Weighted cluster bounds for the spinless t–V model on the stacked honeycomb lattice at n = 1/2

Spinless fermions move on an infinite three-dimensional lattice with sites A and B in each cell. Each cell's bonds, with the far end's cell offset in brackets, are of two types:
  α: A–B, B–A(1,0,0), B–A(0,1,0), with t = 1, V = 0.5
  β (between layers): A–A(0,0,1), B–B(0,0,1), with t = 0.25, V = 0.12
Each site has five bonds.

  H = Σ_bonds [−t T_ij + V q_i q_j],

with T_ij = c†_i c_j + h.c. and q_i = n_i − ½. There are n = 1/2 fermions per site, or 1 per cell, and e is the ground-state energy per site. How well do clusters of 2 to 14 sites bound e from below?

Bounds are rounded outwards (lower ones down, upper ones up). Unless stated otherwise, gaps and percentages come from the printed numbers.

Single bonds. First write H as a sum of two-site operators h.
  α, 3 per cell: h = −T_12 + 0.5 q_1 q_2. With N = 0 to 2 fermions the lowest levels are 0.125, −1.125 and 0.125.
  β, 2 per cell: h = −0.25 T_12 + 0.12 q_1 q_2. The levels are 0.03, −0.28 and 0.03.
The minima add, so e ≥ [3 × (−1.125) + 2 × (−0.28)]/2 = −1.9675.

Upper bounds come from trial states. Uncorrelated sites, filled at random, have energy 0. A Hartree–Fock state with about equal densities on all sites gives e ≤ −0.8393. Separate rods holding 8/15 of the bonds, in matrix-product states of bond dimension 50, give e ≤ −0.7804. A gap is the distance from a lower bound to −0.8393, relative to the energy 0.8393 gained over the uncorrelated sites.

Anderson's clusters. Averaging a ground state over the lattice's symmetries keeps its energy and gives equivalent terms equal means. All sites are equivalent. So if a cluster operator h has the same total coefficient, for each type of term, as one cell of H, then 2e = ⟨h⟩, which is at least the lowest level λ of h over all sectors of particle number. Particle–hole symmetry makes a chemical potential unnecessary. A cluster's means refer to the lowest state of h, or to a mixture if there are several. The table gives the lower bound on e when each total is shared equally, and when the shares are optimized. Sites are named by position, so B100 is site B of cell (1,0,0).
row | sites | shape | bonds | largest sector | equal weights | optimized | gap | seconds
(a) | A000 B000 A001 | path | 1α 1β | 3 | −1.7051 | −1.7051 | 103% | <0.1
(b) | A000 B000 A001 B001 | 4-ring | 2α 2β | 6 | −1.6878 | −1.6878 | 101% | <0.1
(c) | A000 B000 B001 A010 | star | 2α 1β | 6 | −1.1878 | −1.1878 | 42% | <0.1
(d) | A000 B000 A001 B001 A010 | 4-ring, one dangling site | 3α 2β | 10 | −1.3423 | −1.1861 | 41% | <0.1
(e) | A000 B000 B001 A010 A100 | star | 3α 1β | 10 | −0.9752 | −0.9752 | 16% | <0.1
(f) | A000 B000 A001 B001 A010 A011 | two 4-rings | 4α 3β | 20 | −1.2476 | −1.1851 | 41% | <0.1
(g) | B000 A001 B001 B002 A011 A101 | star | 3α 2β | 20 | −0.9585 | −0.9585 | 14% | <0.1
(h) | B000 B001 A010 B010 A100 B100 A110 | 6-ring, one dangling site | 6α 1β | 35 | −1.1805 | −1.1475 | 37% | 0.1
(i) | A000 B000 A001 B001 B002 A011 A101 | 4-ring, three dangling sites | 4α 3β | 35 | −1.1372 | −0.9571 | 14% | 0.2
(j) | B000 B001 A010 B010 A011 A100 B100 A110 | 4-ring, 6-ring | 7α 2β | 70 | −1.1849 | −1.1125 | 33% | 0.2
(k) | A000 B000 A001 B001 A002 B002 A011 A101 | two 4-rings, two dangling sites | 5α 4β | 70 | −1.2458 | −0.9567 | 14% | 0.2
(l) | B000 B001 A010 B010 A011 B011 A100 B100 A110 | two 4-rings, 6-ring | 8α 3β | 126 | −1.1227 | −1.1019 | 31% | 0.3
(m) | A000 B000 A001 B001 B002 A010 A011 A100 A101 | three 4-rings, one dangling site | 6α 5β | 126 | −1.0442 | −0.9544 | 14% | 0.3
(n) | B000 B001 A010 B010 A011 B011 A100 B100 A101 A110 | three 4-rings, 6-ring | 9α 4β | 252 | −1.1413 | −1.0950 | 30% | 0.5
(o) | B000 A001 B001 A002 B002 B003 A011 A012 A101 A102 | three 4-rings, two dangling sites | 6α 6β | 252 | −1.0275 | −0.9538 | 14% | 0.3
(p) | B000 B001 A010 B010 A011 B011 A100 B100 A101 B101 A110 A111 | six 4-rings, two 6-rings | 12α 6β | 924 | −1.0883 | −1.0883 | 30% | 0.3
(q) | A010 B010 A011 B011 B012 A020 A021 B101 A110 A111 B111 A112 | four 4-rings, two dangling sites | 9α 6β | 924 | −1.0929 | −0.9499 | 13% | 3
(r) | A000 B000 A001 B001 A010 B010 A011 B011 A100 B100 A101 B101 A110 A111 | seven 4-rings, two 6-rings | 14α 7β | 3432 | −1.0502 | −0.9616 | 15% | 5
(s) | B000 A001 B001 A002 B002 A003 B003 B004 A011 A012 A013 A101 A102 A103 | six 4-rings, two dangling sites | 9α 10β | 3432 | −1.0114 | −0.9534 | 14% | 5
With equal weights (d), (f), (h), (i), (j), (k), (l), (m), (n), (o), (p), (q), (r) and (s) each lose to some smaller cluster. Optimized, (i) with 7 sites beats every equal-weight row. At equal size, optimized (c) beats (b), (e) beats (d), (g) beats (f), (o) beats (n), (q) beats (p) and (s) beats (r) despite having fewer bonds.

Number the sites as listed, from 1. Row (d) has bonds α 12 25 34, β 13 24. Its optimized weights round to
  h = −1.5 T_12 − 1.49 T_25 − 0.01 T_34 − 0.01 T_13 − 0.49 T_24 + 0.72 q_1 q_2 + 0.76 q_2 q_5 + 0.02 q_3 q_4 − 0.05 q_1 q_3 + 0.29 q_2 q_4.
With 0, 1, 2, … fermions the lowest levels are about 0.43, −2.368, −2.373, −2.373, −2.368, 0.43. The proved minimum gives e ≥ −2.3735/2 ≥ −1.1868. A separate certificate, not shown, has less rounded coefficients, and its own minimum over all particle numbers gives −1.1861.

Row (f) has bonds α 12 25 34 46, β 13 24 56. Its optimized weights round to
  h = −3(T_12 + T_25 + T_34 + T_46)/4 − 0.5 T_24 + 1.5(q_1 q_2 + q_2 q_5 + q_3 q_4 + q_4 q_6)/4 − 0.01(q_1 q_3 + q_5 q_6)/2 + 0.25 q_2 q_4.
The levels are about 0.43, −1.29, −2.370, −2.370, −2.370, −1.29, 0.43. The proved minimum gives e ≥ −2.3701/2 ≥ −1.1851.

Row (m) has bonds α 12 26 28 34 47 49, β 13 24 45 67 89. In its certificate, h is the sum over rows of the coefficient times the average of the operators.
operators | equal share | mean at equal shares (uncertified) | optimized coefficient, rounded
T_ij on α bonds, total −3:
  T_12, T_26, T_28 | 1/2 | 0.57 | −0.1
  T_34, T_47, T_49 | 1/2 | 0.57 | −2.9
T_ij on β bonds, total −0.5:
  T_13, T_67, T_89 | 3/5 | 0.67 | −0.01
  T_24 | 1/5 | −0.01 | −0.24
  T_45 | 1/5 | 0.10 | −0.25
q_i q_j on α bonds, total 1.5:
  q_1 q_2, q_2 q_6, q_2 q_8 | 1/2 | −0.10 | 0.05
  q_3 q_4, q_4 q_7, q_4 q_9 | 1/2 | −0.09 | 1.45
q_i q_j on β bonds, total 0.24:
  q_1 q_3, q_6 q_7, q_8 q_9 | 3/5 | −0.12 | −0.01
  q_2 q_4 | 1/5 | −0.01 | 0.26
  q_4 q_5 | 1/5 | −0.01 | −0.01
The levels are about 0.43, −1.84, −1.908, −1.908, −1.910, −1.910, −1.908, −1.908, −1.84, 0.43. The proved minimum gives e ≥ −1.9098/2 = −0.9549. A separate certificate with less rounded coefficients gives −0.9544. Equal weights let ⟨T_13⟩ exceed ⟨T_24⟩ by 0.68, and the optimum brings both to about 0.13.

Reweighting (m) gains 0.0898, or 44% of its gap at equal weights. By the unrounded bounds of separate runs, reweighting only T_ij gives 86% of that gain and only q_i q_j gives 52%.

The gap 0.1151 of (m) splits among the terms of H by the difference of their uncertified means:
term | coefficient per site | mean in the bound | in the best trial state | part of the gap
T_ij on α bonds | −1.5 | 0.5615 | 0.5228 | 0.058
T_ij on β bonds | −0.25 | 0.1274 | 0.0156 | 0.028
q_i q_j on α bonds | 0.75 | −0.1042 | −0.0683 | 0.027
q_i q_j on β bonds | 0.12 | −0.0179 | −0.0001 | 0.002

Result: −0.9499 ≤ e ≤ −0.8393, a gap of 13%. The lower bound comes from row (q), by a separate certificate that is not shown.